Which excitation classes a density-matrix bound needs: phosphine (PH₃) with P–H at 2.4 Å, (8e, 7o)

The model geometry is C3v, with these bond lengths in Å: each P–H 1.43. Angle: H1–P–H2 93°. From there P–H1, P–H2 and P–H3 are set to 2.4 Å, the pieces moving rigidly. H is the Coulomb Hamiltonian of 8 electrons in the 7 natural orbitals of a ¹A′ CASSCF/def2-SVP solution, with 5 inner orbitals (4 a′, 1 a″) kept full. This finite model is defined by its integrals in double precision, and its lower bounds say nothing about the continuum.

Orbitals (Cs labels; main atomic weights):
1 (a′): P 3s
2 (a′): σ(P–H1); P 3p 49%, H1 1s 34%
3 (a″): σ(P–H2, P–H3); H2/H3 1s 51%, P 3p 49%
4 (a′): σ(P–H); P 3p 52%, H 1s 48%
5 (a′): σ*(P–H); H 1s 50%, P 3p 47%
6 (a′): σ*(P–H1); P 3p 51%, H1 1s 33%
7 (a″): σ*(P–H2, P–H3); P 3p 51%, H2/H3 1s 49%

The determinant Φ with occupations |2222000⟩ lies at −341.9750 hartree. E is H's lowest singlet eigenvalue, in millihartree (mEh) from there, and −E will be called the correlation energy. If operators are sorted by whether each index is filled or empty in Φ, which classes tighten the lower bound?

Energy bounds are rounded outwards (lower ones down, upper ones up). The gaps and percentages that follow come from the printed numbers.

⟨H⟩ is linear in the one- and two-electron density matrices (the moments), so its minimum under conditions that every state obeys is a lower bound, here certified in interval arithmetic. The minimizing moments are called the optimum. With annihilators a, occupations n = a†a and their total N, ⟨B†B⟩ ≥ 0 for any linear combination B of monomials aa (D), a†a† (Q) or a†a (G). For aaa (T1) or a†aa (T2), the three-electron terms cancel in ⟨B†B + BB†⟩ ≥ 0. The moments are spin-invariant, and obey the sum rules ⟨X(N − 8)⟩ = ⟨XS_z⟩ = 0 for X = 1 or a†a.

Full CI (260 ¹A′ functions) gives a state Ψ with the leading weights |2222000⟩ 0.622, |2121110⟩ 0.058, |2211101⟩ 0.058, |2022020⟩ 0.042, |2202002⟩ 0.042, |2112011⟩ 0.030 and occupations 1.995, 1.712, 1.712, 1.711, 0.291, 0.289, 0.289. Ψ proves E ≤ −192.849 and is numerically exact, so a lower bound's gap to that is its own slack. DQG gives E ≥ −203.74 in 0.08 s, a gap of 10.891 mEh, or 5.6% of the correlation energy.

Write o for an annihilator on the filled orbitals 1, 2, 3 and 4, and v for one on the empty 5, 6 and 7. The column Φ has ⟨B†B⟩, or ⟨B†B + BB†⟩, in Φ for a monomial B on distinct spin orbitals. Moments are uncertified. Barring one class of monomials from the B of DQG gives:
class | monomials | Φ | E ≥ without it | factor on the gap
oo (D) | C(8,2) = 28 | 1 | −204.48 | ×1.07
ov (D) | 8×6 = 48 | 0 | −204.10 | ×1.03
vv (D) | C(6,2) = 15 | 0 | −204.52 | ×1.07
o†o† (Q) | C(8,2) = 28 | 0 | −237.6 | ×4.11
o†v† (Q) | 8×6 = 48 | 0 | −221.1 | ×2.59
v†v† (Q) | C(6,2) = 15 | 1 | −230.1 | ×3.42
o†o (G) | 8×8 = 64 | 0 | −225.0 | ×2.95
o†v (G) | 8×6 = 48 | 0 | −452 | ×23.8
v†o (G) | 6×8 = 48 | 1 | −449 | ×23.5
v†v (G) | 6×6 = 36 | 0 | −219.8 | ×2.47

Without vv, the optimum violates D, for example on orbitals 4 [σ(P–H)] and 5 [σ*(P–H)]. Take B₁ = a₄↓a₄↑ and B₂ = a₅↓a₅↑.
rounded mean of | Ψ | optimum
B₁†B₁ = n₄↑n₄↓ | 0.777 | 0.786
B₂†B₂ = n₅↑n₅↓ | 0.067 | 0.054
B₁†B₂ = a†₄↑a†₄↓a₅↓a₅↑ | −0.186 | −0.226
In the last column the cross term's size exceeds the Cauchy–Schwarz limit √(0.786×0.054) = 0.206. For B = B₁ + 3B₂, ⟨B†B⟩ = 0.786 + 9×0.054 − 6×0.226 = −0.084, against 0.264 in Ψ.

Without o†o†, the optimum violates Q, for example on orbitals 1 [P 3s], 2 [σ(P–H1)] and 6 [σ*(P–H1)]. Take B₁ = a†₆↑a†₆↓, B₂ = a†₂↑a†₂↓ and B₃ = a†₁↑a†₁↓.
rounded mean of | Ψ | optimum
B₁†B₁ = (1−n₆↑)(1−n₆↓) = 1 − n₆↑ − n₆↓ + n₆↑n₆↓ | 0.793 | 0.776
B₂†B₂ = (1−n₂↑)(1−n₂↓) = 1 − n₂↑ − n₂↓ + n₂↑n₂↓ | 0.082 | 0.079
B₃†B₃ = (1−n₁↑)(1−n₁↓) = 1 − n₁↑ − n₁↓ + n₁↑n₁↓ | 0.002 | 0.031
B₁†B₂ = a₆↓a₆↑a†₂↑a†₂↓ = a†₂↑a†₂↓a₆↓a₆↑ | −0.222 | −0.262
B₁†B₃ = a₆↓a₆↑a†₁↑a†₁↓ = a†₁↑a†₁↓a₆↓a₆↑ | −0.023 | −0.139
B₂†B₃ = a₂↓a₂↑a†₁↑a†₁↓ = a†₁↑a†₁↓a₂↓a₂↑ | 0.009 | −0.026
For B = B₁ + 2B₂ + 2B₃, the last column gives ⟨B†B⟩ = 0.776 + 4×0.079 + 4×0.031 − 4×0.262 − 4×0.139 − 8×0.026 = −0.596, against 0.221 in Ψ.

Without o†v, the optimum violates G, for example on orbitals 2 [σ(P–H1)], 3 [σ(P–H2, P–H3)], 4 [σ(P–H)], 5 [σ*(P–H)], 6 [σ*(P–H1)] and 7 [σ*(P–H2, P–H3)]. Take B₁ = a†₇↑a₃↑, B₂ = a†₂↑a₆↑ and B₃ = a†₄↓a₅↓.
rounded mean of | Ψ | optimum
B₁†B₁ = n₃↑(1−n₇↑) = n₃↑ − n₃↑n₇↑ | 0.807 | 0.738
B₂†B₂ = (1−n₂↑)n₆↑ = n₆↑ − n₂↑n₆↑ | 0.096 | 0.232
B₃†B₃ = (1−n₄↓)n₅↓ = n₅↓ − n₄↓n₅↓ | 0.083 | 0.232
B₁†B₂ = a†₃↑a₇↑a†₂↑a₆↑ = a†₂↑a†₃↑a₇↑a₆↑ | 0.022 | −0.414
B₁†B₃ = a†₃↑a₇↑a†₄↓a₅↓ = −a†₃↑a†₄↓a₇↑a₅↓ | −0.118 | −0.415
B₂†B₃ = a†₆↑a₂↑a†₄↓a₅↓ = −a†₄↓a†₆↑a₅↓a₂↑ | −0.013 | −0.006
For B = B₁ + B₂ + B₃, the last column gives ⟨B†B⟩ = 0.738 + 0.232 + 0.232 − 2×0.414 − 2×0.415 − 2×0.006 = −0.468, against 0.768 in Ψ.

Now add one three-index class to DQG. An eigenvalue is the least value of a condition's mean square over B with coefficients of norm 1, here at the DQG optimum (– if above −10⁻⁵).
class | monomials | Φ | eigenvalue | E ≥ | gap closed
ooo (T1) | C(8,3) = 56 | 1 | – | −203.74 | 0%
oov (T1) | C(8,2)×6 = 168 | 0 | −0.021 | −200.41 | 31%
ovv (T1) | 8×C(6,2) = 120 | 0 | −0.022 | −200.95 | 26%
vvv (T1) | C(6,3) = 20 | 1 | – | −203.74 | 0%
o†oo (T2) | 8×C(8,2) = 224 | 0 | −0.0024 | −203.39 | 3.2%
o†ov (T2) | 8×8×6 = 384 | 0 | −0.026 | −199.71 | 37%
o†vv (T2) | 8×C(6,2) = 120 | 1 | – | −203.74 | 0%
v†oo (T2) | 6×C(8,2) = 168 | 1 | – | −203.74 | 0%
v†ov (T2) | 6×8×6 = 288 | 0 | −0.025 | −200.37 | 31%
v†vv (T2) | 6×C(6,2) = 90 | 0 | – | −203.74 | 0%

Within o†ov, the DQG optimum violates T2, for example on orbitals 2 [σ(P–H1)], 3 [σ(P–H2, P–H3)], 4 [σ(P–H)], 5 [σ*(P–H)] and 7 [σ*(P–H2, P–H3)]. Take B₁ = a†₃↓a₅↓a₃↑, B₂ = a†₂↓a₇↓a₃↑ and B₃ = a†₄↓a₇↓a₃↑ (braces are anticommutators).
rounded mean of | Ψ | DQG
{B₁†, B₁} = n₃↑(1−n₃↓)n₅↓ + (1−n₃↑)n₃↓(1−n₅↓) = n₃↓ − n₃↑n₃↓ + n₃↑n₅↓ − n₃↓n₅↓ | 0.068 | 0.064
{B₂†, B₂} = (1−n₂↓)n₃↑n₇↓ + n₂↓(1−n₃↑)(1−n₇↓) | 0.035 | 0.017
{B₃†, B₃} = n₃↑(1−n₄↓)n₇↓ + (1−n₃↑)n₄↓(1−n₇↓) | 0.032 | 0.014
{B₁†, B₂} = −[n₃↑ + (1−n₃↑)]a†₂↓a†₅↓a₇↓a₃↓ = −a†₂↓a†₅↓a₇↓a₃↓ | 0.019 | 0.014
{B₁†, B₃} = −[n₃↑ + (1−n₃↑)]a†₄↓a†₅↓a₇↓a₃↓ = −a†₄↓a†₅↓a₇↓a₃↓ | 0.027 | 0.025
{B₂†, B₃} = −[n₃↑n₇↓ − (1−n₃↑)(1−n₇↓)]a†₄↓a₂↓ = (1 − n₃↑ − n₇↓)a†₄↓a₂↓ | −0.004 | −0.011
For B = B₁ − 2B₂ − 2B₃, the last column gives ⟨B†B + BB†⟩ = 0.064 + 4×0.017 + 4×0.014 − 4×0.014 − 4×0.025 − 8×0.011 = −0.056, against 0.120 in Ψ. Alone, this 3×3 block gives E ≥ −203.70, closing 0.4% of the gap.

Two classes in the same B also bring their cross terms. The best six of the 21 pairs within T1 or T2:
pair | their separate shares | E ≥ | gap closed
o†ov with v†ov | 37% and 31% | −197.71 | 55%
oov with ovv | 31% and 26% | −198.58 | 47%
o†oo with o†ov | 3.2% and 37% | −198.63 | 47%
o†oo with v†ov | 3.2% and 31% | −198.75 | 46%
o†ov with v†oo | 37% and 0% | −198.83 | 45%
o†ov with v†vv | 37% and 0% | −199.09 | 43%

Across o†ov and v†ov, the DQG optimum violates T2, for example on orbitals 1 [P 3s], 6 [σ*(P–H1)] and 7 [σ*(P–H2, P–H3)]. Take B₁ = a†₆↑a₇↑a₁↑ and B₂ = a†₁↓a₇↓a₁↑.
rounded mean of | Ψ | DQG
{B₁†, B₁} = n₁↑(1−n₆↑)n₇↑ + (1−n₁↑)n₆↑(1−n₇↑) = n₆↑ − n₁↑n₆↑ + n₁↑n₇↑ − n₆↑n₇↑ | 0.12447 | 0.11975
{B₂†, B₂} = n₁↑(1−n₁↓)n₇↓ + (1−n₁↑)n₁↓(1−n₇↓) | 0.00076 | 0.00015
{B₁†, B₂} = −[n₁↑ + (1−n₁↑)]a†₁↓a†₇↑a₇↓a₆↑ = −a†₁↓a†₇↑a₇↓a₆↑ | 0.00062 | 0.00531
In the last column the cross term's size exceeds the Cauchy–Schwarz limit √(0.11975×0.00015) = 0.00424. For B = B₁ − 17B₂, ⟨B†B + BB†⟩ = 0.11975 + 289×0.00015 − 34×0.00531 = −0.01744, against 0.32303 in Ψ. Alone, this 2×2 block gains next to nothing.

Across oov and ovv, the DQG optimum violates T1, for example on orbitals 1 [P 3s], 4 [σ(P–H)], 5 [σ*(P–H)] and 6 [σ*(P–H1)]. Take B₁ = a₆↓a₆↑a₄↑, B₂ = a₅↓a₄↑a₁↑ and B₃ = a₅↓a₅↑a₄↑.
rounded mean of | Ψ | DQG
{B₁†, B₁} = n₄↑n₆↑n₆↓ + (1−n₄↑)(1−n₆↑)(1−n₆↓) = 1 − n₄↑ − n₆↑ − n₆↓ + n₄↑n₆↑ + n₄↑n₆↓ + n₆↑n₆↓ | 0.1309 | 0.1399
{B₂†, B₂} = n₁↑n₄↑n₅↓ + (1−n₁↑)(1−n₄↑)(1−n₅↓) | 0.0519 | 0.0359
{B₃†, B₃} = n₄↑n₅↑n₅↓ + (1−n₄↑)(1−n₅↑)(1−n₅↓) | 0.0353 | 0.0108
{B₁†, B₂} = −[n₄↑ + (1−n₄↑)]a†₆↑a†₆↓a₅↓a₁↑ = −a†₆↑a†₆↓a₅↓a₁↑ | 0.0000 | 0.0000
{B₁†, B₃} = [n₄↑ + (1−n₄↑)]a†₆↑a†₆↓a₅↓a₅↑ = a†₆↑a†₆↓a₅↓a₅↑ | 0.0344 | 0.0391
{B₂†, B₃} = −[n₄↑n₅↓ − (1−n₄↑)(1−n₅↓)]a†₁↑a₅↑ = (1 − n₄↑ − n₅↓)a†₁↑a₅↑ | 0.0003 | 0.0043
For B = 2B₁ + B₂ − 7B₃, the last column gives ⟨B†B + BB†⟩ = 4×0.1399 + 0.0359 + 49×0.0108 + 4×0.0000 − 28×0.0391 − 14×0.0043 = −0.0303, against 1.3378 in Ψ. Alone, this 3×3 block gains next to nothing.

From the best pair, classes are added according to the eigenvalue that they expose at the last optimum.
added | eigenvalue | spin-adapted operators | E ≥ | gap over −E | DQG gap closed | seconds
o†ov, v†ov | −0.027 | 252 | −197.71 | 2.5% | 55% | 0.3
v†oo | −0.0048 | 318 | −196.85 | 2.1% | 63% | 0.4
v†vv | −0.0043 | 354 | −195.30 | 1.3% | 77% | 0.5
o†oo | −0.0027 | 442 | −193.770 | 0.48% | 92% | 0.8
o†vv | −0.00062 | 490 | −193.372 | 0.27% | 95% | 1.1
ooo, oov, ovv, vvv | not calculated | 637 | −193.364 | 0.27% | 95% | 1.2

With 40% of the operators, o†ov and v†ov bring 58% of what all of T1 and T2 bring.